Density-matrix bounds for triplet HPC as C–P–H bends, (6e, 5o)

The model geometry, chosen for the triplet, is Cs, with these bond lengths in Å: C–P 1.65; P–H 1.45. Angle: H–P–C 98°. From there the angle C–P–H is set to θ = 75°, 90°, 105°, 120°, 135°, 150°, 165° and 180°. At each point H is the Coulomb Hamiltonian of 6 electrons in the 5 natural orbitals of a ³A′ CASSCF/def2-SVP solution, with 8 inner orbitals (7 a′, 1 a″) kept full. This finite model is defined by its integrals in double precision, and its lower bounds say nothing about the continuum.

Orbitals at 105° (Cs labels; main atomic weights):
1 (a′): mixed; P 3p 52%, C 2s 23%
2 (a″): π(C–P); P 3p 53%, C 2p 46%
3 (a′): on C; C 2p 64%, C 2s 25%
4 (a′): C 2p
5 (a″): π*(C–P); C 2p 53%, P 3p 47%

E(θ) is H's lowest triplet eigenvalue, in millihartree (mEh) from −378.863 hartree. The correlation energy will mean its depth below Φ, the high-spin determinant of these orbitals with most weight in that state. How do the lower bounds hold up along this path, and what do they prove about its shape?

Energy bounds are rounded outwards (lower ones down, upper ones up). The gaps and percentages that follow come from the printed numbers, and are rounded up where marked ≤.

⟨H⟩ is linear in the one- and two-electron density matrices (the moments), so its minimum under conditions that every state obeys is a lower bound, here certified in interval arithmetic. The minimizing moments are called the optimum. With annihilators a, occupations n = a†a and their total N, ⟨B†B⟩ ≥ 0 for any linear combination B of monomials aa (D), a†a† (Q) or a†a (G). For aaa (T1) or a†aa (T2), the three-electron terms cancel in ⟨B†B + BB†⟩ ≥ 0. With S_z = S = 1, the sum rules are ⟨X(N↑ − 4)⟩ = ⟨X(N↓ − 2)⟩ = ⟨XS₊⟩ = 0 for X = 1 or a†a.

Full CI gives the trial state Ψ (³A′), which is numerically exact, so the gaps below are the lower bounds' own slack.
θ | natural occupations | weight of Φ | correlation energy | E ≤
75° | 1.98 1.83 1.01 1.00 0.17 | 0.88 | 47.5 | −29.122
90° | 1.98 1.83 1.01 1.00 0.17 | 0.88 | 48.6 | −48.020
105° | 1.98 1.83 1.01 1.00 0.17 | 0.88 | 49.6 | −49.420
120° | 1.97 1.84 1.02 1.00 0.17 | 0.88 | 51.0 | −36.485
135° | 1.97 1.84 1.03 1.00 0.17 | 0.88 | 53.0 | −11.901
150° | 1.95 1.85 1.04 1.00 0.16 | 0.89 | 55.5 | 21.670
165° | 1.98 1.74 1.16 0.84 0.28 | 0.77 | 38.9 | 52.921
180° | 1.99 1.44 1.44 0.57 0.56 | 0.47 | 51.8 | 70.475
At 180°, Φ is a poor reference. It may lie well above the Hartree–Fock determinant, which would make the relative gaps there look smaller.

Lower bounds, with each gap as a share of the correlation energy:
θ | DQ | DQG | DQG+T1 | DQG+T1+T2
75° | −52.8 (50%) | −29.253 (0.28%) | −29.123 (≤ 0.0022%) | −29.123 (≤ 0.0022%)
90° | −75.7 (57%) | −48.216 (0.40%) | −48.021 (≤ 0.0021%) | −48.021 (≤ 0.0021%)
105° | −84.1 (70%) | −49.750 (0.67%) | −49.421 (≤ 0.0021%) | −49.421 (≤ 0.0021%)
120° | −81.5 (88%) | −37.061 (1.1%) | −36.486 (≤ 0.0020%) | −36.486 (≤ 0.0020%)
135° | −70.1 (110%) | −12.912 (1.9%) | −11.902 (≤ 0.0019%) | −11.902 (≤ 0.0019%)
150° | −52.5 (134%) | 19.984 (3.0%) | 21.669 (≤ 0.0019%) | 21.669 (≤ 0.0019%)
165° | −51.3 (268%) | 52.219 (1.8%) | 52.920 (≤ 0.0026%) | 52.920 (≤ 0.0026%)
180° | −39.0 (211%) | 69.995 (0.93%) | 70.474 (≤ 0.0020%) | 70.474 (≤ 0.0020%)
mean seconds | 0.03 | 0.06 | 0.09 | 0.4

Next is the DQG optimum, uncertified. An eigenvalue is the least value of a condition's mean square over B with coefficients of norm 1 (– if above −10⁻⁵).
θ | DQG gap | largest difference from Ψ's occupations | T1 eigenvalue | T2 eigenvalue | gap closed by T1
75° | 0.131 | 0.0010 | −0.0011 | −0.0012 | 99.2%
90° | 0.196 | 0.0014 | −0.0014 | −0.0015 | 99.5%
105° | 0.330 | 0.0021 | −0.0019 | −0.0021 | 99.7%
120° | 0.576 | 0.0034 | −0.0027 | −0.0032 | 99.8%
135° | 1.011 | 0.0052 | −0.0041 | −0.0053 | 99.9%
150° | 1.686 | 0.0081 | −0.0062 | −0.0074 | 99.9%
165° | 0.702 | 0.012 | −0.0064 | −0.0066 | 99.9%
180° | 0.480 | 0.0082 | −0.0041 | −0.0051 | 99.8%

At 105°, Ψ has the leading weights |22110⟩ 0.881, |20112⟩ 0.051, |21111⟩ 0.050 (digits are occupations of that point's natural orbitals, in order). The DQG optimum violates T1, for example on orbitals 1 [mixed], 2 [π(C–P)], 3 [on C] and 5 [π*(C–P)]. Take B₁ = a₅↓a₅↑a₃↓, B₂ = a₅↓a₂↑a₁↓ and B₃ = a₅↑a₂↓a₁↓ (braces are anticommutators).
rounded mean of | Ψ | DQG
{B₁†, B₁} = n₃↓n₅↑n₅↓ + (1−n₃↓)(1−n₅↑)(1−n₅↓) = 1 − n₃↓ − n₅↑ − n₅↓ + n₃↓n₅↑ + n₃↓n₅↓ + n₅↑n₅↓ | 0.8822 | 0.8820
{B₂†, B₂} = n₁↓n₂↑n₅↓ + (1−n₁↓)(1−n₂↑)(1−n₅↓) | 0.0203 | 0.0209
{B₃†, B₃} = n₁↓n₂↓n₅↑ + (1−n₁↓)(1−n₂↓)(1−n₅↑) | 0.0163 | 0.0160
{B₁†, B₂} = [n₅↓ + (1−n₅↓)]a†₃↓a†₅↑a₂↑a₁↓ = a†₃↓a†₅↑a₂↑a₁↓ | −0.0933 | −0.0988
{B₁†, B₃} = −[n₅↑ + (1−n₅↑)]a†₃↓a†₅↓a₂↓a₁↓ = −a†₃↓a†₅↓a₂↓a₁↓ | 0.0436 | 0.0507
{B₂†, B₃} = [n₁↓ + (1−n₁↓)]a†₂↑a†₅↓a₅↑a₂↓ = a†₂↑a†₅↓a₅↑a₂↓ | 0.0075 | 0.0068
For B = B₁ + 6B₂ − 5B₃, the last column gives ⟨B†B + BB†⟩ = 0.8820 + 36×0.0209 + 25×0.0160 − 12×0.0988 − 10×0.0507 − 60×0.0068 = −0.0662, against 0.0149 in Ψ. Alone, this 3×3 block gives E ≥ −49.562, closing 57% of the gap.

That optimum also violates T2, for example on orbitals 1 [mixed], 2 [π(C–P)], 3 [on C] and 5 [π*(C–P)]. Take B₁ = a†₂↑a₅↓a₃↓, B₂ = a†₅↑a₅↓a₁↓ and B₃ = a†₂↑a₂↓a₁↓.
rounded mean of | Ψ | DQG
{B₁†, B₁} = (1−n₂↑)n₃↓n₅↓ + n₂↑(1−n₃↓)(1−n₅↓) = n₂↑ − n₂↑n₃↓ − n₂↑n₅↓ + n₃↓n₅↓ | 0.8942 | 0.8943
{B₂†, B₂} = n₁↓(1−n₅↑)n₅↓ + (1−n₁↓)n₅↑(1−n₅↓) | 0.0203 | 0.0211
{B₃†, B₃} = n₁↓(1−n₂↑)n₂↓ + (1−n₁↓)n₂↑(1−n₂↓) | 0.0164 | 0.0162
{B₁†, B₂} = −[n₅↓ + (1−n₅↓)]a†₃↓a†₅↑a₂↑a₁↓ = −a†₃↓a†₅↑a₂↑a₁↓ | 0.0933 | 0.0988
{B₁†, B₃} = [(1−n₂↑) + n₂↑]a†₃↓a†₅↓a₂↓a₁↓ = a†₃↓a†₅↓a₂↓a₁↓ | −0.0436 | −0.0507
{B₂†, B₃} = [n₁↓ + (1−n₁↓)]a†₂↑a†₅↓a₅↑a₂↓ = a†₂↑a†₅↓a₅↑a₂↓ | 0.0075 | 0.0068
For B = B₁ − 6B₂ + 5B₃, the last column gives ⟨B†B + BB†⟩ = 0.8943 + 36×0.0211 + 25×0.0162 − 12×0.0988 − 10×0.0507 − 60×0.0068 = −0.0417, against 0.0294 in Ψ. Alone, this 3×3 block gives E ≥ −49.663, closing 26% of the gap.

At 150°, where the DQG gap is largest in mEh, Ψ has the leading weights |22110⟩ 0.888, |11211⟩ 0.038, |20112⟩ 0.037. The DQG optimum violates T1, for example on orbitals 1 [mixed], 2 [π(C–P)], 3 [nonbonding] and 5 [π*(C–P)]. Take B₁ = a₅↓a₅↑a₃↓, B₂ = a₅↓a₂↑a₁↓ and B₃ = a₅↑a₂↓a₁↓.
rounded mean of | Ψ | DQG
{B₁†, B₁} = n₃↓n₅↑n₅↓ + (1−n₃↓)(1−n₅↑)(1−n₅↓) = 1 − n₃↓ − n₅↑ − n₅↓ + n₃↓n₅↑ + n₃↓n₅↓ + n₅↑n₅↓ | 0.8905 | 0.8861
{B₂†, B₂} = n₁↓n₂↑n₅↓ + (1−n₁↓)(1−n₂↑)(1−n₅↓) | 0.0308 | 0.0339
{B₃†, B₃} = n₁↓n₂↓n₅↑ + (1−n₁↓)(1−n₂↓)(1−n₅↑) | 0.0165 | 0.0164
{B₁†, B₂} = [n₅↓ + (1−n₅↓)]a†₃↓a†₅↑a₂↑a₁↓ = a†₃↓a†₅↑a₂↑a₁↓ | 0.1556 | 0.1685
{B₁†, B₃} = −[n₅↑ + (1−n₅↑)]a†₃↓a†₅↓a₂↓a₁↓ = −a†₃↓a†₅↓a₂↓a₁↓ | −0.0776 | −0.0919
{B₂†, B₃} = [n₁↓ + (1−n₁↓)]a†₂↑a†₅↓a₅↑a₂↓ = a†₂↑a†₅↓a₅↑a₂↓ | −0.0077 | −0.0092
For B = B₁ − 4B₂ + 3B₃, the last column gives ⟨B†B + BB†⟩ = 0.8861 + 16×0.0339 + 9×0.0164 − 8×0.1685 − 6×0.0919 + 24×0.0092 = −0.1025, against 0.0062 in Ψ. Alone, this 3×3 block gives E ≥ 20.480, closing 29% of the gap.

That optimum also violates T2, for example on orbitals 1 [mixed], 2 [π(C–P)], 3 [nonbonding] and 5 [π*(C–P)]. Take B₁ = a†₂↑a₅↓a₃↓, B₂ = a†₅↑a₅↓a₁↓ and B₃ = a†₂↑a₂↓a₁↓.
rounded mean of | Ψ | DQG
{B₁†, B₁} = (1−n₂↑)n₃↓n₅↓ + n₂↑(1−n₃↓)(1−n₅↓) = n₂↑ − n₂↑n₃↓ − n₂↑n₅↓ + n₃↓n₅↓ | 0.8999 | 0.8960
{B₂†, B₂} = n₁↓(1−n₅↑)n₅↓ + (1−n₁↓)n₅↑(1−n₅↓) | 0.0310 | 0.0347
{B₃†, B₃} = n₁↓(1−n₂↑)n₂↓ + (1−n₁↓)n₂↑(1−n₂↓) | 0.0167 | 0.0170
{B₁†, B₂} = −[n₅↓ + (1−n₅↓)]a†₃↓a†₅↑a₂↑a₁↓ = −a†₃↓a†₅↑a₂↑a₁↓ | −0.1556 | −0.1685
{B₁†, B₃} = [(1−n₂↑) + n₂↑]a†₃↓a†₅↓a₂↓a₁↓ = a†₃↓a†₅↓a₂↓a₁↓ | 0.0776 | 0.0919
{B₂†, B₃} = [n₁↓ + (1−n₁↓)]a†₂↑a†₅↓a₅↑a₂↓ = a†₂↑a†₅↓a₅↑a₂↓ | −0.0077 | −0.0092
For B = B₁ + 4B₂ − 3B₃, the last column gives ⟨B†B + BB†⟩ = 0.8960 + 16×0.0347 + 9×0.0170 − 8×0.1685 − 6×0.0919 + 24×0.0092 = −0.0744, against 0.0206 in Ψ. Alone, this 3×3 block gives E ≥ 20.191, closing 12% of the gap.

At 180°, Ψ has the leading weights |22110⟩ 0.471, |21201⟩ 0.462, |20112⟩ 0.031. The DQG optimum violates T1, for example on orbitals 1 [on C], 3 [π(C–P)] and 4, 5 [π*(C–P)]. Take B₁ = a₅↑a₄↓a₃↓ and B₂ = a₄↓a₃↑a₁↓.
rounded mean of | Ψ | DQG
{B₁†, B₁} = n₃↓n₄↓n₅↑ + (1−n₃↓)(1−n₄↓)(1−n₅↑) = 1 − n₃↓ − n₄↓ − n₅↑ + n₃↓n₄↓ + n₃↓n₅↑ + n₄↓n₅↑ | 0.4744 | 0.4668
{B₂†, B₂} = n₁↓n₃↑n₄↓ + (1−n₁↓)(1−n₃↑)(1−n₄↓) | 0.0019 | 0.0001
{B₁†, B₂} = −[n₄↓ + (1−n₄↓)]a†₃↓a†₅↑a₃↑a₁↓ = −a†₃↓a†₅↑a₃↑a₁↓ | −0.0296 | −0.0322
In the last column the cross term's size exceeds the Cauchy–Schwarz limit √(0.4668×0.0001) = 0.0068. For B = B₁ + 9B₂, ⟨B†B + BB†⟩ = 0.4668 + 81×0.0001 − 18×0.0322 = −0.1047, against 0.0955 in Ψ. Alone, this 2×2 block, the better of two tried, gives E ≥ 70.038, closing 9.0% of the gap.

One point's lower bound and another's upper bound enclose E(180°) − E(105°), which the trial energies put at 119.895.
conditions | at least | at most | width over that
DQG | 69.995 − (−49.420) = 119.415 | 70.475 − (−49.750) = 120.225 | 0.68%
DQG+T1 | 70.474 − (−49.420) = 119.894 | 70.475 − (−49.421) = 119.896 | 0.0017%
DQG+T1+T2 | 70.474 − (−49.420) = 119.894 | 70.475 − (−49.421) = 119.896 | 0.0017%
DQG proves that 105° is the lowest of these points in this orbital space, whereas DQ cannot rule out 75°, 90°, 120°, 135°, 150° or 165°.